Do 3pσ and 3dσ cross in PN²¹⁺?

An electron in ℝ³ has H = −½Δ − 15/r_A − 7/r_B in atomic units, with A and B fixed R apart. In ξ = (r_A+r_B)/R and η = (r_B−r_A)/R, the level 3pσ has axial angular momentum m = 0, one node in ξ and one node in η, and 3dσ has m = 0, no node in ξ and 2 nodes in η (the names are those of the united atom). Are their energies E(R) ever equal?

Bounds are rounded outwards (lower ones down, upper ones up). The column "apart by at least" and the percentage come from the printed bounds.

3pσ starts from charge 22's 3p as −242/9 − (6776/27)R². 2sσ and 3pσ never cross, so at large R they end at −225/8 (n = 2 on A) and −25/2 (n = 3 on A), 3pσ with parabolic numbers n₁ = 1, n₂ = 1. There it is about −25/2 − 7/R.
3dσ starts from charge 22's 3d as −242/9 − (968/27)R². 1sσ, 2pσ and 3dσ never cross, so at large R they end at −225/2 (n = 1 on A), −225/8 (n = 2 on A) and −49/2 (n = 1 on B), 3dσ with parabolic numbers n₁ = 0, n₂ = 0. There it is about −49/2 − 15/R.
These series put 3pσ lower at small R and 3dσ lower at large R.

With E = −2p²/R², 2r_Ar_B(H−E) is the sum of X = −∂(ξ²−1)∂ + p²(ξ²−1) − 22Rξ on ξ > 1 and Y = −∂(1−η²)∂ + p²(1−η²) − 8Rη on |η| < 1. 3pσ pairs X's second eigenvalue α with Y's second β, and 3dσ the lowest with the third. As α + β grows with p and vanishes at the level, a level is above a trial energy exactly when its α + β > 0 there. On Laguerre and Legendre series, X and Y are diagonal plus a sum of squares. Dropping the squares beyond a cut gives exact floors under α and β, and zeroing the coefficients beyond it gives ceilings.
At R = 0.2 and p = 0.76, 3pσ has α ≤ −2.6 and β ≤ 2.5, so α + β ≤ −0.1; 3dσ has α ≥ −6.30 and β ≥ 6.33, so α + β ≥ 0.03. So 3pσ < −2(0.76/0.2)² < 3dσ.
At R = 0.3 and p = 1.15, 3pσ has α ≥ −2.8 and β ≥ 3.0, so α + β ≥ 0.2; 3dσ has α ≤ −7.1 and β ≤ 6.8, so α + β ≤ −0.3. So 3dσ < −2(1.15/0.3)² < 3pσ.
Hence they cross between 0.2 and 0.3. At 0.3, cuts at N Laguerre and L Legendre terms give:
N | L | 3dσ | 3pσ | apart by at least | time
3 | 4 | [−34.9, −31.4] | [−28.4, −28.1] | 3 | 6 ms
3 | 6 | [−31.55, −31.53] | [−28.19, −28.18] | 3.34 | 7 ms

Bisecting [0.2, 0.3], with cuts that enclose each level to 1/30 of their difference before rounding:
R | 3pσ | 3dσ | lower | N, L (each the larger of the two levels')
0.25 | [−29.00, −28.99] | [−29.95, −29.93] | 3dσ | 3, 6
0.22 | [−29.39, −29.37] | [−29.14, −29.13] | 3pσ | 3, 6
0.24 | [−29.14, −29.13] | [−29.66, −29.65] | 3dσ | 3, 6
0.23 | [−29.27, −29.26] | [−29.39, −29.38] | 3dσ | 4, 6
0.225 | [−29.324, −29.321] | [−29.262, −29.260] | 3pσ | 4, 6
0.228 | [−29.287, −29.286] | [−29.338, −29.336] | 3dσ | 4, 6
0.226 | [−29.311, −29.309] | [−29.287, −29.285] | 3pσ | 4, 6
0.227 | [−29.299, −29.298] | [−29.312, −29.311] | 3dσ | 4, 7
0.2265 | [−29.3043, −29.3041] | [−29.2986, −29.2984] | 3pσ | 5, 7
A crossing lies in [0.2265, 0.227], a range of 0.22%. The product RE falls as R grows, by the virial theorem, so the energy there is between 0.227×(−29.299)/0.2265 ≥ −29.37 and 0.2265×(−29.304)/0.227 ≤ −29.23, using long cuts for 3pσ's floor at 0.227 and its ceiling at 0.2265.

There, uncertified, 3pσ has kinetic energy 26.6, ⟨ξ⟩ = 2.40 and ⟨η⟩ = −0.27 in its eigenfunctions of X and Y, and 3dσ has 35.1, 2.66 and −0.08, so the slopes differ by 8.5/0.227 ≈ 37. Both have m = 0, yet the non-crossing rule fails, because α is a further conserved quantity: about −2.62 for 3pσ and −6.43 for 3dσ.

Since RE falls, on a stretch [x, y] the difference 3pσ − 3dσ is at least (y × 3pσ's floor at y − x × 3dσ's ceiling at x)/y:
on [0.43, 0.6], (0.43×35 − 0.6×24)/0.6 ≥ 1.08;
on [0.358, 0.43], (0.358×33.5 − 0.43×25.9)/0.43 ≥ 1.99;
on [0.318, 0.358], (0.318×32.1 − 0.358×27.2)/0.358 ≥ 1.31;
on [0.3, 0.318], (0.3×31.5 − 0.318×27.9)/0.318 ≥ 1.81.
That excludes a crossing from 0.3 to 0.6.